Closed-form bounds for a C₂₁H₁₇ radical with three hexagons in the Hubbard model

The molecule is C₂₁H₁₇, with the SMILES [CH](C(=Cc1ccccc1)c1ccccc1)c1ccccc1. Its 21 carbons, numbered in that order, have one π orbital each, and the 23 bonds are 1–2–…–9, 10–11–12–13–14–15, 16–17–18–19–20–21, 1–16, 2–10, 4–9, 10–15 and 16–21. The Hamiltonian is H = −t Σ hᵢⱼ + U Σ nᵢ↑nᵢ↓, where hᵢⱼ = Σσ (c†ᵢσ cⱼσ + h.c.) hops along a bond. Here t = 1 and U = 12, so energies are in units of t.

We bracket E₀, the lowest energy of this finite lattice model with 21 π electrons, from the bond graph and its spectrum. Working figures are rounded, while bounds come from interval arithmetic.

Bounds are rounded outwards (lower ones down, upper ones up), and working figures to the nearest. Gaps and percentages come from the printed bounds.

The graph is bipartite, with the 11 atoms 1, 3, 5, 7, 9, 10, 12, 14, 17, 19 and 21 on one sublattice and 10 on the other, so by Lieb's theorem the ground state has spin 1/2. Its adjacency matrix A has one zero eigenvalue, and the others are ±x, where y = x² solves y¹⁰ − 23y⁹ + 224y⁸ − … + 224 = 0. So x = 2.32230, 2.10100, 2.05549, 1.64131, 1.25928, 1.13183, 1 (three times) and 0.63792. Dropping the repulsion gives E₀ ≥ −2Σx ≥ −28.299.

Langer and Mattis's bound splits H − 63 by spin, into two copies of Tσ + 3Σsᵢ(nᵢσ − ½), where Tσ is one spin's hopping and sᵢ = 2nᵢ,−σ − 1 = ±1 is conserved. With s the diagonal matrix of those signs, each is at least −½tr√(A² + 9 − 3(As + sA)). Changing sign on one sublattice reverses only the last term, so by concavity it can be dropped:
E₀ ≥ 63 − tr√(A² + 9) ≈ 63 − 2(3.7938 + 3.6625 + 3.6366 + 3.4196 + 3.2536 + 3.2064 + 3×3.1623 + 3.0671) − 3 = −7.0530, and the certified bound is E₀ ≥ −7.054.

Counting closed walks avoids the eigenvalues. From tr A² = 46, Jensen's inequality gives E₀ ≥ 63 − 21√(46/21 + 9) ≥ −7.250. The graph has 23 bonds, 29 two-bond paths, 36 three-bond paths, four three-armed stars and three 6-cycles, so tr A⁴ = 2×23 + 4×29 = 162 and tr A⁶ = 2×23 + 12×29 + 6×36 + 12×4 + 12×3 = 694. The Gauss rule with these moments of y = x² has nodes at the roots of 643y² − 3561y + 2840, 0.966 and 4.572, with weights 13.869 and 7.131. It can only overestimate √(y + 9), whose fourth derivative is negative, so E₀ ≥ −7.054, which recovers 100% of the 0.196 that Jensen lost at these digits.

For upper bounds, let the two spins fill the negative levels of −A with opposite staggered potentials ±Δ. At Δ = 5.8, with ω = √(x² + Δ²), each eigenvalue ±x contributes −x²/ω to the hopping energy and Δ/ω to the total staggered moment.

x | eigenvalues | ω | x²/ω | Δ/ω
2.32230 | 2 | 6.24765 | 0.86322 | 0.92835
2.10100 | 2 | 6.16881 | 0.71557 | 0.94021
2.05549 | 2 | 6.15346 | 0.68661 | 0.94256
1.64131 | 2 | 6.02776 | 0.44692 | 0.96221
1.25928 | 2 | 5.93513 | 0.26719 | 0.97723
1.13183 | 2 | 5.90940 | 0.21678 | 0.98149
1.00000 | 6 | 5.88558 | 0.16991 | 0.98546
0.63792 | 2 | 5.83498 | 0.06974 | 0.99401
0.00000 | 1 | 5.80000 | 0.00000 | 1.00000

The hopping energy is −7.55152, and the moment per atom is m = 0.969756. Each atom's double occupancy is (1 − mᵢ²)/4, and uneven moments only lower the total, so this spin-density wave's repulsion is at most 63(1 − m²) ≈ 3.75312, and E₀ ≤ −3.798.

A product of singlets puts the six-electron ground state on the hexagons {4, 5, 6, 7, 8, 9}, {10, 11, 12, 13, 14, 15} and {16, 17, 18, 19, 20, 21} (at most −1.3998 each) and the two-electron one on 2–3 (6 − √40 = −0.3246), and leaves one electron on atom 1. The other four bonds average to zero, so E₀ ≤ −4.523.

With the product of singlets, −7.054 ≤ E₀ ≤ −4.523, a gap of 56% of that state's binding energy from separate atoms. The ground state is also a trial state at any other U′, with energy E₀ + (U′ − 12)D, where D = Σ⟨nᵢ↑nᵢ↓⟩. Langer and Mattis's bound is −11.353 at U′ = 6.5 and −2.837 at U′ = 32, so (−2.837 + 4.523)/20 ≤ D ≤ (−4.523 + 11.353)/5.5. The mean double occupancy D/21 therefore lies between 0.004 and 0.060.